A particle in a polyiamond of 30 triangles

·· ·· ▲A ▼B ▲C ▼D ·· ··
▼E ▲F ▼G ▲H ▼I ▲J ▼K ··
▲L ▼M ▲N ▼O ▲P ▼Q ▲R ··
▼S ▲T ▼U ▲V ▼W ▲X ▼Y ▲Z
·· ▼a ·· ▼b ▲c ▼d ·· ··

These equilateral triangles of side 1 are joined along their common edges. Bound the lowest eigenvalue λ₁ of the continuum −∇² with hard walls. Where is the particle?

Bounds are rounded outwards (lower ones down, upper ones up), and the tabulated levels μ are rounded down. Gaps come from the printed bounds.

The area is 15√3/2, so Faber–Krahn gives λ₁ ≥ 1.398. Along the three lattice directions, chord lengths ℓ are at most (5, 4, 4) in H, I, N, O and U; (4, 4, 4) in F, G, J, M, P, Q, V and W; (4, 4, 3) in R, X and Y. Each chord costs at least π²/ℓ², |∇ψ|² is 2/3 of the three squared derivatives' sum, and no triangle, listed or not, has a smaller Σ1/ℓ² than the first, so λ₁ ≥ (2π²/3)(1/25 + 1/16 + 1/16) ≥ 1.085.

Crouzeix–Raviart functions are linear on each triangle and match only at edge midpoints. Their lowest level μ obeys μu = 16u − 4s, where s sums u over the other edges of an edge's two triangles. By Collatz–Wielandt, the largest s/u for any positive u on the 36 inner edges bounds μ from below:

edge | u | s | s/u ≤
AB | 17 | 37 + 23 = 60 | 3.530
AG | 37 | 17 + 51 + 67 = 135 | 3.649
BC | 23 | 17 + 19 + 46 = 82 | 3.566
CD | 19 | 23 + 46 = 69 | 3.632
CI | 46 | 23 + 19 + 70 + 56 = 168 | 3.653
EF | 28 | 51 + 51 = 102 | 3.643
FG | 51 | 37 + 28 + 51 + 67 = 183 | 3.589
FM | 51 | 28 + 51 + 38 + 69 = 186 | 3.648
GH | 67 | 37 + 51 + 70 + 86 = 244 | 3.642
HI | 70 | 46 + 67 + 86 + 56 = 255 | 3.643
HO | 86 | 67 + 70 + 88 + 89 = 314 | 3.652
IJ | 56 | 46 + 70 + 31 + 56 = 203 | 3.625
JK | 31 | 56 + 56 = 112 | 3.613
JQ | 56 | 56 + 31 + 73 + 43 = 203 | 3.625
LM | 38 | 51 + 18 + 69 = 138 | 3.632
LS | 18 | 38 + 25 = 63 | 3.500
MN | 69 | 51 + 38 + 88 + 75 = 252 | 3.653
NO | 88 | 86 + 69 + 75 + 89 = 319 | 3.625
NU | 75 | 69 + 88 + 51 + 63 = 271 | 3.614
OP | 89 | 86 + 88 + 73 + 78 = 325 | 3.652
PQ | 73 | 56 + 89 + 78 + 43 = 266 | 3.644
PW | 78 | 89 + 73 + 65 + 57 = 284 | 3.642
QR | 43 | 56 + 73 + 27 = 156 | 3.628
RY | 27 | 43 + 36 + 18 = 97 | 3.593
ST | 25 | 18 + 51 + 21 = 90 | 3.600
TU | 51 | 75 + 25 + 21 + 63 = 184 | 3.608
Ta | 21 | 25 + 51 = 76 | 3.620
UV | 63 | 75 + 51 + 65 + 39 = 230 | 3.651
VW | 65 | 78 + 63 + 39 + 57 = 237 | 3.647
Vb | 39 | 63 + 65 + 14 = 142 | 3.642
WX | 57 | 78 + 65 + 36 + 29 = 208 | 3.650
XY | 36 | 27 + 57 + 29 + 18 = 131 | 3.639
Xd | 29 | 57 + 36 + 12 = 105 | 3.621
YZ | 18 | 27 + 36 = 63 | 3.500
bc | 14 | 39 + 12 = 51 | 3.643
cd | 12 | 29 + 14 = 43 | 3.584

So μ ≥ 16 − 4×84/23 = 32/23, from CI and MN. Liu's bound 1/λ₁ ≤ 1/μ + (0.1893h)² allows for what such functions miss on triangles of side h. With h = 1 it gives λ₁ ≥ 1.325. From above, take a continuous piecewise linear ψ with these values on the lattice with h = 1/2, where dots lie on the wall:

             ·   ·   ·   ·   ·
           ·   3   4   2   ·
 ·   ·   ·   6   8   6   ·   ·   ·
   ·   3   8  12  12   8   3   ·
     ·   8  14  16  14   9   ·
   ·   6  12  16  17  14   7   ·
 ·   4   9  13  16  15  11   5   ·
   ·   4   7  10  12  11   6   2   ·
     ·   2   ·   6   8   5   ·   ·   ·
       ·   ·   ·   3   3   ·
         ·       ·   ·   ·

With Σψ² = 3872 and Σψψ′ = 10337 over neighbouring pairs, λ₁ ≤ 32(11616 − 10337)/(11616 + 10337) ≤ 1.865. On finer meshes, the same two methods give:

h | edges | μ | lower | upper | gap/upper | time
1/2 | 162 | 1.6158 | 1.592 | 1.854 | 14% | 10 ms
1/4 | 684 | 1.6765 | 1.670 | 1.763 | 5.3% | 30 ms
1/8 | 2808 | 1.6999 | 1.698 | 1.733 | 2.0% | 60 ms
1/16 | 11376 | 1.709 | 1.708 | 1.722 | 0.81% | 0.7 s (also bounding λ₂ to λ₅)

Given λ₂ ≥ 3.87 from the last mesh, Lehmann–Goerisch with 2681 quartic functions narrows this to 1.715185 ≤ λ₁ ≤ 1.715236.

From the largest down, the probabilities in the best trial state, and in brackets those of the Crouzeix–Raviart eigenvector at h = 1 (both uncertified), are O 13.5% (12.2%), P 11.6% (10.3%), N 10.1% (9.4%), H 9.2% (8.9%), W 8.1% (7.2%), U 5.9% (6.2%), Q 5.3% (5.4%), V 5.1% (5.1%), I 4.7% (5.3%), M 4.4% (4.6%), G 4.2% (4.4%), X 3.0% (2.8%) and the other 18 together 14.9% (18.2%).